Testing the largest local energy for a quadratic-plus-quartic potential in two dimensions

(a) A particle in two dimensions has H = −∇² + V with V = r⁴/4 − r²/2 (ħ²/2m = 1). E₀ is its lowest energy with angular momentum ℓ = 1. Writing ψ = re^(iθ)f(r) makes f a radial function in 4 dimensions, with ∇²f = f″ + 3f′/r and weight r³. Let φ > 0 stand for f and have −φ′/φ = W, where W = −2r². Prove or refute the claim E₀ ≤ sup Hφ/φ.
(b) As in (a), with V = r⁴/4 − 2r² and W = −2r² − r.

Bounds are rounded outwards (lower ones down, upper ones up). Gaps and percentages come from the rounded numbers as printed.

(a) The local energy is U = Hφ/φ = V + div W − W², where div W = W′ + 3W/r. Here
  div W = −10r and W² = 4r⁴
  U = −15r⁴/4 − r²/2 − 10r
  −U = 15r⁴/4 + r²/2 + 10r ≥ 0
so sup U ≤ 0. That would bound E₀ if φ were a trial state, but it is not normalizable.

The other half of Barta's inequality, E₀ ≥ inf U, holds for any other W too, and needs no decay. With W = ar, U = r⁴/4 − (a² + 1/2)r² + 4a, and inf U is largest near a = 0.835. For W = r,
  div W = 4 and W² = r²
  U = r⁴/4 − 3r²/2 + 4
  U − 7/4 = r⁴/4 − 3r²/2 + 9/4 = (1/4)(r² − 3)² ≥ 0
so E₀ ≥ 7/4 = 1.75. That exceeds 0, so the claim is false.

Upper bound. The state f = e^(−ar²/2) has ⟨rⁿ⁺²⟩/⟨rⁿ⟩ = (n + 4)/(2a), and kinetic energy 2a. So ⟨H⟩ = 2a + 3/(2a²) − 1/a, which has a minimum near a = 1.00, and a = 1 gives E₀ ≤ 2 + 3/2 − 1 = 5/2 = 2.5.

So 1.75 ≤ E₀ ≤ 2.50, a gap of 28% of the height above the bottom of the well (2.68). Numerically (uncertified) E₀ ≈ 2.434. On the same scale the lower bound misses it by 26%, and the upper by 2.5%.

(b) Here
  div W = −10r − 4 and W² = 4r⁴ + 4r³ + r²
  U = −15r⁴/4 − 4r³ − 3r² − 10r − 4
  −4 − U = 15r⁴/4 + 4r³ + 3r² + 10r ≥ 0
so sup U ≤ −4. That would bound E₀ if φ were a trial state, but it is not normalizable.

With W = ar², U = (1/4 − a²)r⁴ − 2r² + 5ar, and inf U is largest near a = 0.254. For W = r²/4,
  div W = 5r/4 and W² = r⁴/16
  U = 3r⁴/16 − 2r² + 5r/4
  U + 767/288 = 3r⁴/16 − 2r² + 5r/4 + 767/288 = (r − 13/6)²(3r²/16 + 13r/16 + 1355/2496) + (61/624)(r − 13/12)² ≥ 0
so E₀ ≥ −767/288 > −2.67. That exceeds −4, so the claim is false.

Upper bound. Take f = χ = r² e^(−r²/2), so that f′/χ = 2/r − r. Averaging over the normalized χ², ⟨rⁿ⁺²⟩/⟨rⁿ⟩ = (n + 8)/2, so ⟨1/r²⟩ = 1/3, ⟨r²⟩ = 4 and ⟨r⁴⟩ = 20. Then
  kinetic = ⟨r² − 4 + 4/r²⟩ = 4 − 4 + 4/3 = 4/3
  potential = ⟨r⁴/4 − 2r²⟩ = 5 − 8 = −3
and E₀ ≤ 4/3 − 3 = −5/3 < −1.66.

So −2.67 ≤ E₀ ≤ −1.66, a gap of 46% of the height above the bottom of the well (2.21). Numerically (uncertified) E₀ ≈ −1.786. On the same scale the lower bound misses it by 40%, and the upper by 5.7%.